Testing the largest local energy for a well between two plateaus

(a) A particle on the line has H = −d²/dx² + V with V = (1/2) tanh⁴x + 8 tanh²x − 2 tanh x (ħ²/2m = 1). E₀ is its lowest energy. Put t = tanh x ∈ (−1, 1), so that t′ = 1 − t² and V = t⁴/2 + 8t² − 2t, which tends to 21/2 on the left and 13/2 on the right. Let φ > 0 have −φ′/φ = W, where W = −3. Prove or refute the claim E₀ ≤ sup Hφ/φ.
(b) A particle on the line has H = −d²/dx² + V with V = 2 tanh⁴x + 8 tanh²x − 2 tanh x (ħ²/2m = 1). Put t = tanh x ∈ (−1, 1), so that t′ = 1 − t² and V = 2t⁴ + 8t² − 2t, which tends to 12 on the left and 8 on the right. Let φ > 0 have −φ′/φ = W, where W = t/2 − 3. The rest is as in (a).
(c) A particle on the line has H = −d²/dx² + V with V = 4 tanh⁴x + 8 tanh²x − 2 tanh x (ħ²/2m = 1). Put t = tanh x ∈ (−1, 1), so that t′ = 1 − t² and V = 4t⁴ + 8t² − 2t, which tends to 14 on the left and 10 on the right. Let φ > 0 have −φ′/φ = W, where W = t − 4. The rest is as in (a).

Bounds are rounded outwards (lower ones down, upper ones up). Gaps and percentages come from the rounded numbers as printed.

(a) The local energy is U = Hφ/φ = V + W′ − W². Here
  W′ = 0 and W² = 9
  U = t⁴/2 + 8t² − 2t − 9
  3/2 − U = −t⁴/2 − 8t² + 2t + 21/2 = (t + 1)[(1 − t)(t²/2 + 17/2) + 2] ≥ 0
so sup U ≤ 3/2 = 1.5. That would bound E₀ if φ were a trial state, but it is not normalizable.

The other half of Barta's inequality, E₀ ≥ inf U, holds for any other W too, and needs no decay. With W = bt + a, U = t⁴/2 + (−b² − b + 8)t² − (2ab + 2)t + b − a², and inf U is largest near a = −0.416 and b = 2.41. For W = 29t/12 − 5/12,
  W′ = 29/12 − 29t²/12 and W² = 841t²/144 − 145t/72 + 25/144
  U = t⁴/2 − 37t²/144 + t/72 + 323/144
  U − 35/16 = t⁴/2 − 37t²/144 + t/72 + 1/18 = (1/2)(t² − 1/4)² + (t + 1)(1/48 − t/144) + 1/288 ≥ 0
so E₀ ≥ 35/16 > 2.187. That exceeds 3/2, so the claim is false.

Upper bound. Take ψ = χ = e^(x/2) (sech x)^(5/2), so that ψ′/χ = 1/2 − 5t/2. Averaging over the normalized χ², (n + 5)⟨tⁿ⁺¹⟩ = n⟨tⁿ⁻¹⟩ + ⟨tⁿ⟩, so ⟨t⟩ = 1/5, ⟨t²⟩ = 1/5 and ⟨t⁴⟩ = 3/35. Then
  kinetic = ⟨25t²/4 − 5t/2 + 1/4⟩ = 5/4 − 1/2 + 1/4 = 1
  potential = ⟨t⁴/2 + 8t² − 2t⟩ = 3/70 + 8/5 − 2/5 = 87/70
and E₀ ≤ 1 + 87/70 = 157/70 < 2.243.

So 2.187 ≤ E₀ ≤ 2.243, a gap of 2.4% of the zero-point energy (2.36). Numerically (uncertified) E₀ ≈ 2.2364. On the same scale the lower bound misses it by 2.1%, and the upper by 0.28%.

(b) Here
  W′ = 1/2 − t²/2 and W² = t²/4 − 3t + 9
  U = 2t⁴ + 29t²/4 + t − 17/2
  7/4 − U = −2t⁴ − 29t²/4 − t + 41/4 = (1 − t)[(t + 1)(2t² + 37/4) + 1] ≥ 0
so sup U ≤ 7/4 = 1.75. That would bound E₀ if φ were a trial state, but it is not normalizable.

With W = bt + a, U = 2t⁴ + (−b² − b + 8)t² − (2ab + 2)t + b − a², and inf U is largest near a = −0.400 and b = 2.50. For W = 5t/2 − 3/8,
  W′ = 5/2 − 5t²/2 and W² = 25t²/4 − 15t/8 + 9/64
  U = 2t⁴ − 3t²/4 − t/8 + 151/64
  U − 71/32 = 2t⁴ − 3t²/4 − t/8 + 9/64 = 2(t² − 1/4)² + (1/4)(t − 1/4)² ≥ 0
so E₀ ≥ 71/32 > 2.218. That exceeds 7/4, so the claim is false.

Upper bound. Take ψ = χ = e^(x/2) (sech x)^(5/2), so that ψ′/χ = 1/2 − 5t/2. Averaging over the normalized χ², (n + 5)⟨tⁿ⁺¹⟩ = n⟨tⁿ⁻¹⟩ + ⟨tⁿ⟩, so ⟨t⟩ = 1/5, ⟨t²⟩ = 1/5 and ⟨t⁴⟩ = 3/35. Then
  kinetic = ⟨25t²/4 − 5t/2 + 1/4⟩ = 5/4 − 1/2 + 1/4 = 1
  potential = ⟨2t⁴ + 8t² − 2t⟩ = 6/35 + 8/5 − 2/5 = 48/35
and E₀ ≤ 1 + 48/35 = 83/35 < 2.372.

So 2.218 ≤ E₀ ≤ 2.372, a gap of 6.2% of the zero-point energy (2.47). Numerically (uncertified) E₀ ≈ 2.3499. On the same scale the lower bound misses it by 5.3%, and the upper by 0.89%.

(c) Here
  W′ = 1 − t² and W² = t² − 8t + 16
  U = 4t⁴ + 6t² + 6t − 15
  1 − U = −4t⁴ − 6t² − 6t + 16 = (1 − t)[(t + 1)(4t² + 10) + 6] ≥ 0
so sup U ≤ 1. That would bound E₀ if φ were a trial state, but it is not normalizable.

With W = at, U = 4t⁴ + (−a² − a + 8)t² − 2t + a, and inf U is largest near a = 2.22. For W = 2t,
  W′ = 2 − 2t² and W² = 4t²
  U = 4t⁴ + 2t² − 2t + 2
  U − 3/2 = 4t⁴ + 2t² − 2t + 1/2 = 2(t − 1/2)² + 4t⁴ ≥ 0
so E₀ ≥ 3/2 = 1.5. That exceeds 1, so the claim is false.

Upper bound. Take ψ = χ = e^(x/2) sech³x, so that ψ′/χ = 1/2 − 3t. Averaging over the normalized χ², (n + 6)⟨tⁿ⁺¹⟩ = n⟨tⁿ⁻¹⟩ + ⟨tⁿ⟩, so ⟨t⟩ = 1/6, ⟨t²⟩ = 1/6 and ⟨t⁴⟩ = 1/16. Then
  kinetic = ⟨9t² − 3t + 1/4⟩ = 3/2 − 1/2 + 1/4 = 5/4
  potential = ⟨4t⁴ + 8t² − 2t⟩ = 1/4 + 4/3 − 1/3 = 5/4
and E₀ ≤ 5/4 + 5/4 = 5/2 = 2.5.

So 1.50 ≤ E₀ ≤ 2.50, a gap of 38% of the zero-point energy (2.61). Numerically (uncertified) E₀ ≈ 2.481. On the same scale the lower bound misses it by 38%, and the upper by 0.73%.